Diffusion coefficient of an exclusion process whose hops depend on four neighbours

Each site of an infinite chain is empty (0) or holds a particle (1). Strings of adjacent sites change at these rates:
001000 ⇌ 000100: 1 both ways
001001 ⇌ 000101: 1 both ways
001010 ⇌ 000110: 1 both ways
001011 ⇌ 000111: 1 both ways
011000 ⇌ 010100: 1 both ways
011001 ⇌ 010101: 5 both ways
011010 ⇌ 010110: 5 both ways
011011 ⇌ 010111: 1 both ways
101000 ⇌ 100100: 1 both ways
101001 ⇌ 100101: 5 both ways
101010 ⇌ 100110: 5 both ways
101011 ⇌ 100111: 1 both ways
111000 ⇌ 110100: 1 both ways
111001 ⇌ 110101: 1 both ways
111010 ⇌ 110110: 1 both ways
In equilibrium the sites are independent, and 0, 1 have probabilities 1/4, 3/4. Particles are conserved, so there is no gap: if nothing else is conserved, hydrodynamics predicts that a wave of small wave number k relaxes at the rate Dk². Bound the Green–Kubo coefficient D.

Bounds are rounded outwards (lower ones down, upper ones up). Percentages come from the printed bounds, and the one after “at least” is rounded down.

The density is 3/4, and the particle number's variance per site is χ = 3/16. By the Varadhan–Spohn formula, Dχ is the infimum of ΣPc(d + δG)². The sum is over the forward moves, of probability P, rate c and particle displacement d, and δG is the change in any weighted count G of local patterns. G = 0 gives Dχ ≤ (3/4096) + (9/4096) + (9/4096) + (27/4096) + (9/4096) + (27/4096)(5) + (27/4096)(5) + (81/4096) + (9/4096) + (27/4096)(5) + (27/4096)(5) + (81/4096) + (27/4096) + (81/4096) + (81/4096) = 957/4096, so D ≤ 319/256.

Upper bounds. Let N count a pattern, with * for any site. Scaling one count optimally removes b²/A, where b = ΣPc·d·δG and A = ΣPc·δG². For G = N(1*111) − N(111*1), the flux Pc, in units of 1/1048576, splits by (d, δG) as (1, −1): 29970, (1, 0): 141555, (1, 1): 62532, (1, 2): 10935. The distinct gains from a pattern of up to 5 sites that contains no 0, alone or less its mirror image:
G | b | A | D ≤
N(1*11) | 27/1024 | 0.07993 | 1.200
N(1**11) | 189/65536 | 0.2449 | 1.246
N(1*111) | 0.02596 | 0.08837 | 1.206
N(1*11) − N(11*1) | 27/512 | 351/2048 | 1.160
N(1**11) − N(11**1) | 189/32768 | 0.1050 | 1.245
N(1*111) − N(111*1) | 0.05191 | 0.1299 | 1.136
Together, N(1*111) − N(111*1) and N(1*11) − N(11*1) have A = [[68121/524288,405/4096], [405/4096,351/2048]] and b = (0.05191, 27/512). The weights −A⁻¹b = (−0.295, −0.138) remove b·A⁻¹b, and give D ≤ 1.126.

Lower bounds. Take other reversible rates a, of either sign, on the same moves, such that forward minus backward rates in a window equal h(window less its last site) − h(window less its first). Then ΣPa·δG = 0 for every G, and Cauchy–Schwarz gives Dχ ≥ (ΣPad)²/Σ(Pa²/c).
With each rule padded to 6 sites, take a = 3 for 001000→000100, 4 for 001001→000101, 8 for 001010→000110, 4 for 001011→000111, 8 for 011000→010100, 9 for 011001→010101, 8 for 011010→010110, 4 for 011011→010111, 4 for 101000→100100, 5 for 101001→100101, 9 for 101010→100110, 5 for 101011→100111, 4 for 111000→110100, 5 for 111001→110101, 4 for 111010→110110. Then h = 3[**1**] + [**1*1] + 5[**11*] − 5[**111] − [*1**1] − 4[*1*1*] + 5[*1*11] + 5[*11**] − 5[*111*] − [1**1*] + [1*1**] + 5[11*1*] − 5[111**], where brackets test a pattern. So Dχ ≥ (171/256)²/(25821/10240), and D ≥ 285/302.

Optimizing over all patterns, or all such rates, within a window:
sites | independent choices of a | D ≥ | D ≤ | seconds
2 | – | – | 1.247 | 0.01
3 | – | – | 1.247 | <0.01
4 | – | – | 1.160 | <0.01
5 | – | – | 1.126 | 0.01
6 | 3 | 0.9445 | 1.049 | 0.04
7 | – | – | 1.044 | 0.2
8 | 8 | 0.9629 | 1.040 | 0.6
10 | 27 | 0.9917 | – | 1

So 0.9917 ≤ D ≤ 1.040, a width of 4.6% of the upper bound. The uncorrelated estimate G = 0 is too high by at least 19%. With the same rates at other densities (a on 8 sites, G on 7):
density | bound from G = 0 | D ≥ | D ≤
1/4 | 1.559 | 1.203 | 1.309
1/2 | 1.938 | 1.399 | 1.604
9/10 | 0.4735 | 0.4088 | 0.4191
27/28 | 0.1544 | 0.1449 | 0.1459